Ground-state bootstrap of two coupled Kerr oscillators with two-photon driving

Bosonic modes a and b have, with no cut-off on the number of quanta,
  H = a†²a² − 3a†a + b†²b² − 3b†b + 0.5(b†² + b²) + 2a†b†ab − 0.25(a†b† + ab).
Bound its lowest eigenvalue E₀ on both sides.

Bounds, including derived ones, are rounded outwards (lower ones down, upper ones up). Widths and growth factors come from the printed numbers, and keep two significant digits.

Means are taken in a ground state, averaged over (a, b) → (−a, −b) and complex conjugation, so they are real. The equations of motion are
  [a, H] = 2a†a² + 2b†ab − 3a − 0.25b†
  [b, H] = 2a†ab + 2b†b² − 0.25a† + b† − 3b
Stationarity, ⟨[O, H]⟩ = 0, gives
  O = a²: 4⟨a†a³⟩ + 4⟨b†a²b⟩ − 4⟨a²⟩ − 0.5⟨b†a⟩ = 0
  O = a†b: −0.25⟨a²⟩ + ⟨ab⟩ + 0.25⟨b²⟩ = 0
  O = ab: 4⟨a†a²b⟩ + 4⟨b†ab²⟩ − 0.25⟨a†a⟩ − 4⟨ab⟩ + ⟨b†a⟩ − 0.25⟨b†b⟩ − 0.25 = 0
  O = b²: 4⟨a†ab²⟩ + 4⟨b†b³⟩ − 0.5⟨b†a⟩ − 4⟨b²⟩ + 2⟨b†b⟩ + 1 = 0
No operator lowers the ground energy, so ⟨O†[H, O]⟩ ≥ 0:
  O = a: −2⟨a†²a²⟩ − 2⟨a†b†ab⟩ + 3⟨a†a⟩ + 0.25⟨ab⟩ ≥ 0
  O = a†: 2⟨a†²a²⟩ + 2⟨a†b†ab⟩ + ⟨a†a⟩ − 0.25⟨ab⟩ + 2⟨b†b⟩ − 3 ≥ 0
  O = b: −2⟨a†b†ab⟩ − 2⟨b†²b²⟩ + 0.25⟨ab⟩ − ⟨b²⟩ + 3⟨b†b⟩ ≥ 0
  O = b†: 2⟨a†b†ab⟩ + 2⟨b†²b²⟩ + 2⟨a†a⟩ − 0.25⟨ab⟩ + ⟨b²⟩ + ⟨b†b⟩ − 3 ≥ 0
  O = a†a: 0.25⟨ab⟩ ≥ 0
  O = a†b: 0.25⟨a†a²b⟩ − ⟨a†ab²⟩ − 0.25⟨b†ab²⟩ + 0.5⟨ab⟩ − ⟨b²⟩ ≥ 0

For a short certificate, H equals −5.24 + v†Gv, where the positive pivots of G's Gaussian elimination show that it is a sum of squares:
  v = (b², ab, b†b, a†a, b†², 1), G = [0.1221, 0, −0.142, −0.14, 0, 0.506; 0, 0.335, 0, 0, 0, −0.25; −0.142, 0, 0.848, 0.8325, 0.142, −1.9838; −0.14, 0, 0.8325, 1, 0.14, −2; 0, 0, 0.142, 0.14, 0.0299, −0.29; 0.506, −0.25, −1.9838, −2, −0.29, 5.1802], pivots ≈ 0.12, 0.34, 0.68, 0.18, 3.7×10⁻⁴, 0.031
So E₀ ≥ −5.24.

By themselves, squares O†O with O above degree 2 add nothing, since their leading terms can't cancel. They count in the rows that impose both ⟨O†O⟩ ≥ 0 and ⟨O†[H, O]⟩ ≥ 0. The table has the least and greatest ⟨H⟩ that the constraints allow, for all O up to a degree, from exactly checked semidefinite duals. The width between them is relative to 0.766, the best upper bound's gain over the best coherent state, whose energy is about −4.119.

constraints | free moments | lower | upper | width | seconds
squares only | 25 | −5.092 | none | — | 0.04
both, degree 2 | 24 | −5.036 | −1.926 | 4.1 | 0.1
both, degree 3 | 53 | −4.929 | −4.630 | 0.39 | 0.6
both, degree 4 | 99 | −4.884752487 | −4.834 | 0.066 | 6
both, degree 5 | 166 | −4.884752487 | −4.884752486 | 1.3×10⁻⁹ | 59

A trial state with 30 oscillator states a mode gives E₀ ≤ −4.884752486. With constraints left out at degree 4, each bound's distance from the opposite end of the best interval, [−4.884752487, −4.884752486], grows by the factor in brackets:

restriction | lower | upper
O above degree 2 only annihilates | −4.932 (×4.7×10⁷) | −3.866 (×20)
O above degree 2 has at most one creation operator | −4.913 (×2.8×10⁷) | −4.694 (×3.8)
no O above degree 2 mixes modes | −4.955 (×7.0×10⁷) | −3.284 (×32)
⟨O†[H, O]⟩ ≥ 0 only to degree 3, stationarity kept | −4.8847601 (×7600) | −4.806 (×1.6)
⟨O†O⟩ only to degree 3 | −4.88490 (×1.5×10⁵) | −4.772 (×2.2)

With ⟨H⟩ at most the trial state's energy, the constraints bound other means, beside uncertified values.

mean of | certified at degree 4 | an optimum with squares only
a†a | [0.12059, 0.12060] | 0.12
b†b | [2.15093, 2.15094] | 2.20
a†²a² | [0.005584, 0.005586] | 0.0076
a†² + a² | [−0.12627, −0.12626] | −0.15
a†b + b†a | [−1.01518, −1.01516] | −1.04
a†b† + ab | [0.69268, 0.69269] | 0.75
a†b†ab | [0.18304, 0.18305] | 0.19

The best coherent state, rounded to a = −0.3i and b = 1.4i, gives E₀ ≤ −4.117. On the Fock states |0, 0⟩, |0, 2⟩, |0, 4⟩, |1, 1⟩, |1, 3⟩,
  H = [0, 0.5√2, 0, −0.25, 0; 0.5√2, −4, √3, 0, −0.25√3; 0, √3, 0, 0, 0; −0.25, 0, 0, −4, 0.5√6; 0, −0.25√3, 0, 0.5√6, 0],
and the vector (−0.16, 1, −0.36, −0.3, 0.17) gives E₀ ≤ −4.810. The ratio ⟨a†²a²⟩/⟨a†a⟩² is in [0.3839, 0.3842], so the number distribution is narrower than Poisson's. The covariance of a†a and b†b is negative, in [−0.07637, −0.07633].